Ternary alloy on the layered tetragonal lattice: how to share the energy among clusters

The infinite layered tetragonal lattice consists of the integer points (x, y, z), with metric R² = 2x² + 2y² + 3z². Each site holds an atom X, Y or Z. An X or Y has the energy −μ, and a pair of them has V, labelled by its symmetry class and species. Z has no energy.

class | R² | example | pairs per site
1 | 2 | (0,0,0) to (1,0,0) | 2
2 | 3 | (0,0,0) to (0,0,1) | 1

Bound the ground-state energy per site, E₀, for (V₁_XX, V₁_YY, V₁_XY, V₂_XX, V₂_YY, V₂_XY, μ_X, μ_Y) = (8, 4, 8, −4, 3, 4, 14, 19), (10, 3, 10, 5, 4, −9, 26, 8) and (4, −1, 2, 2, 2, 1, 6, 3).

With θ and P the fractions of sites and of ordered pairs that hold those species, the energy per site is E = 2V₁_XX P₁_XX + 2V₁_YY P₁_YY + 4V₁_XY P₁_XY + V₂_XX P₂_XX + V₂_YY P₂_YY + 2V₂_XY P₂_XY − μ_X θ_X − μ_Y θ_Y. If a cluster's energy ε averages to E over its symmetry images, then E₀ ≥ min ε. Equal shares divide each coefficient by the number of such terms in the cluster. Optimized shares, from a linear program, move weight between terms that are congruent under the lattice's symmetries. Consistent marginals also allow differences of congruent products that are not in H, which average to zero too. Every bound is checked exactly on all states. The clusters need not be nested, and a site's letter also stands for its value.

sites | cluster | terms in θ_X, θ_Y, P₁_XX, P₁_YY, P₁_XY, P₂_XX, P₂_YY, P₂_XY | states up to symmetry
4 | a (0,0,0), b (1,0,0), c (0,0,1), d (1,0,1) | 4, 4, 2, 2, 4, 2, 2, 4 | 27
5 | a (0,0,−1), b (0,0,0), c (1,0,0), d (0,1,0), e (0,0,1) | 5, 5, 2, 2, 4, 2, 2, 4 | 108
6 | a (0,0,0), b (1,0,0), c (0,0,1), d (1,0,1), e (0,0,2), f (1,0,2) | 6, 6, 3, 3, 6, 4, 4, 8 | 216
8 | a (0,0,0), b (1,0,0), c (0,1,0), d (1,1,0), e (0,0,1), f (1,0,1), g (0,1,1), k (1,1,1) | 8, 8, 8, 8, 16, 4, 4, 8 | 549

The 4-site cluster can be checked by hand. The table below lists its states up to symmetry, with their sums of the terms in θ_X, θ_Y, P₁_XX, P₁_YY, P₁_XY, P₂_XX, P₂_YY, P₂_XY, and their energies.
For (8, 4, 8, −4, 3, 4, 14, 19), equal shares for (θ_X, θ_Y, P₁_XX, P₁_YY, P₁_XY, P₂_XX, P₂_YY, P₂_XY) are (−7/2, −19/4, 8, 4, 8, −2, 3/2, 2), which gives ε₁ ≥ −19/2.
For (10, 3, 10, 5, 4, −9, 26, 8), equal shares are (−13/2, −2, 10, 3, 10, 5/2, 2, −9/2), which gives ε₂ ≥ −13.
For (4, −1, 2, 2, 2, 1, 6, 3), equal shares are (−3/2, −3/4, 4, −1, 2, 1, 1, 1/2), which gives ε₃ ≥ −7/2.

abcd | sums of its terms | 4ε₁ | 2ε₂ | 4ε₃
ZZZZ | 0, 0, 0, 0, 0, 0, 0, 0 | 0 | 0 | 0
ZZZX | 1, 0, 0, 0, 0, 0, 0, 0 | −14 | −13 | −6
ZZZY | 0, 1, 0, 0, 0, 0, 0, 0 | −19 | −4 | −3
ZZXX | 2, 0, 1, 0, 0, 0, 0, 0 | 4 | −6 | 4
ZZXY | 1, 1, 0, 0, 1, 0, 0, 0 | −1 | 3 | −1
ZZYY | 0, 2, 0, 1, 0, 0, 0, 0 | −22 | −2 | −10
ZXZX | 2, 0, 0, 0, 0, 1, 0, 0 | −36 | −21 | −8
ZXZY | 1, 1, 0, 0, 0, 0, 0, 1 | −25 | −26 | −7
ZXXZ | 2, 0, 0, 0, 0, 0, 0, 0 | −28 | −26 | −12
ZXXX | 3, 0, 1, 0, 0, 1, 0, 0 | −18 | −14 | 2
ZXXY | 2, 1, 0, 0, 1, 0, 0, 1 | −7 | −19 | −5
ZXYZ | 1, 1, 0, 0, 0, 0, 0, 0 | −33 | −17 | −9
ZXYX | 2, 1, 0, 0, 1, 1, 0, 0 | −23 | −5 | −3
ZXYY | 1, 2, 0, 1, 0, 0, 0, 1 | −28 | −24 | −14
ZYZY | 0, 2, 0, 0, 0, 0, 1, 0 | −32 | −4 | −2
ZYXX | 2, 1, 1, 0, 0, 0, 0, 1 | −7 | −19 | 3
ZYXY | 1, 2, 0, 0, 1, 0, 1, 0 | −14 | 3 | 0
ZYYZ | 0, 2, 0, 0, 0, 0, 0, 0 | −38 | −8 | −6
ZYYX | 1, 2, 0, 0, 1, 0, 0, 1 | −12 | −10 | −2
ZYYY | 0, 3, 0, 1, 0, 0, 1, 0 | −35 | −2 | −9
XXXX | 4, 0, 2, 0, 0, 2, 0, 0 | −8 | −2 | 16
XXXY | 3, 1, 1, 0, 1, 1, 0, 1 | 3 | −7 | 9
XXYY | 2, 2, 1, 1, 0, 0, 0, 2 | −2 | −26 | −2
XYXY | 2, 2, 0, 0, 2, 1, 1, 0 | −4 | 15 | 6
XYYX | 2, 2, 0, 0, 2, 0, 0, 2 | 14 | −12 | 2
XYYY | 1, 3, 0, 1, 1, 0, 1, 1 | −9 | −4 | −5
YYYY | 0, 4, 0, 2, 0, 0, 2, 0 | −32 | 4 | −12

For (8, 4, 8, −4, 3, 4, 14, 19), take species Y where x + y + z ≡ 0 mod 2; otherwise species Z (2-site cell). Its moments (θ_X, θ_Y, P₁_XX, P₁_YY, P₁_XY, P₂_XX, P₂_YY, P₂_XY) are (0, 1/2, 0, 0, 0, 0, 0, 0), so E₀ ≤ −19/2. The table gives a lowest state of each cluster under equal shares, and its lower bounds. Gaps, in brackets, are relative to the ordering energy (a uniformly random configuration’s energy minus this one’s), −4 + 19/2 = 11/2. An entry “same” repeats the bound to its left.

sites | lowest state | equal | optimized | marginals
4 | ZYYZ | −19/2 | same | same
5 | YZYYY | −76/5 (104%) | −29/3 (3.0%) | −19/2
6 | ZYYZZY | −19/2 | same | same
8 | ZYYZYZZY | −19/2 | same | same

So E₀ = −19/2. On 5 sites equal shares pick YZYYY, which, averaged over the cluster's symmetries, gives ⟨bʸ⟩ = 0 but ⟨aʸ⟩ = 1 (aˣ is 1 if a holds X, and otherwise 0), although these are congruent. On 5 sites optimized shares still allow ZYYYZ (1/3), XXZZX (1/3) and YZXXY (1/3), which give ⟨aˣcʸ⟩ = 0 but ⟨aʸcˣ⟩ = 1/3.

For (10, 3, 10, 5, 4, −9, 26, 8), take species X where x + y + z ≡ 0 mod 2; otherwise species Z (2-site cell). Its moments are (1/2, 0, 0, 0, 0, 0, 0, 0), so E₀ ≤ −13. Gaps, in brackets, are relative to the ordering energy, −5 + 13 = 8.

sites | lowest state | equal | optimized | marginals
4 | ZXZY | −13 | same | same
5 | XYZZX | −21 (100%) | −46/3 (29%) | −13
6 | ZXZYZX | −29/2 (19%) | −13 | same
8 | ZXXZZYYZ | −13 | same | same

So E₀ = −13. On 5 sites equal shares pick XYZZX, which gives ⟨bˣ⟩ = 0 but ⟨aˣ⟩ = 1.

For (4, −1, 2, 2, 2, 1, 6, 3), take species X where 2x + 2y + z ≡ 0 mod 4; species Z for 2; otherwise species Y (4-site cell). Its moments are (1/4, 1/2, 0, 1/2, 0, 0, 0, 1/4), so E₀ ≤ −7/2. Gaps, in brackets, are relative to the ordering energy, −7/9 + 7/2 = 49/18. Consistent marginals gain nothing over optimized shares on these clusters.

sites | lowest state | equal | optimized
4 | ZXYY | −7/2 | same
5 | XYYYX | −26/5 (62%) | −7/2
6 | YYZXYY | −23/6 (12%) | −7/2
8 | ZXXZYYYY | −7/2 | same

So E₀ = −7/2.

The linear programs for the two largest clusters took 0.08 s on 6 sites and 0.2 s on 8 sites.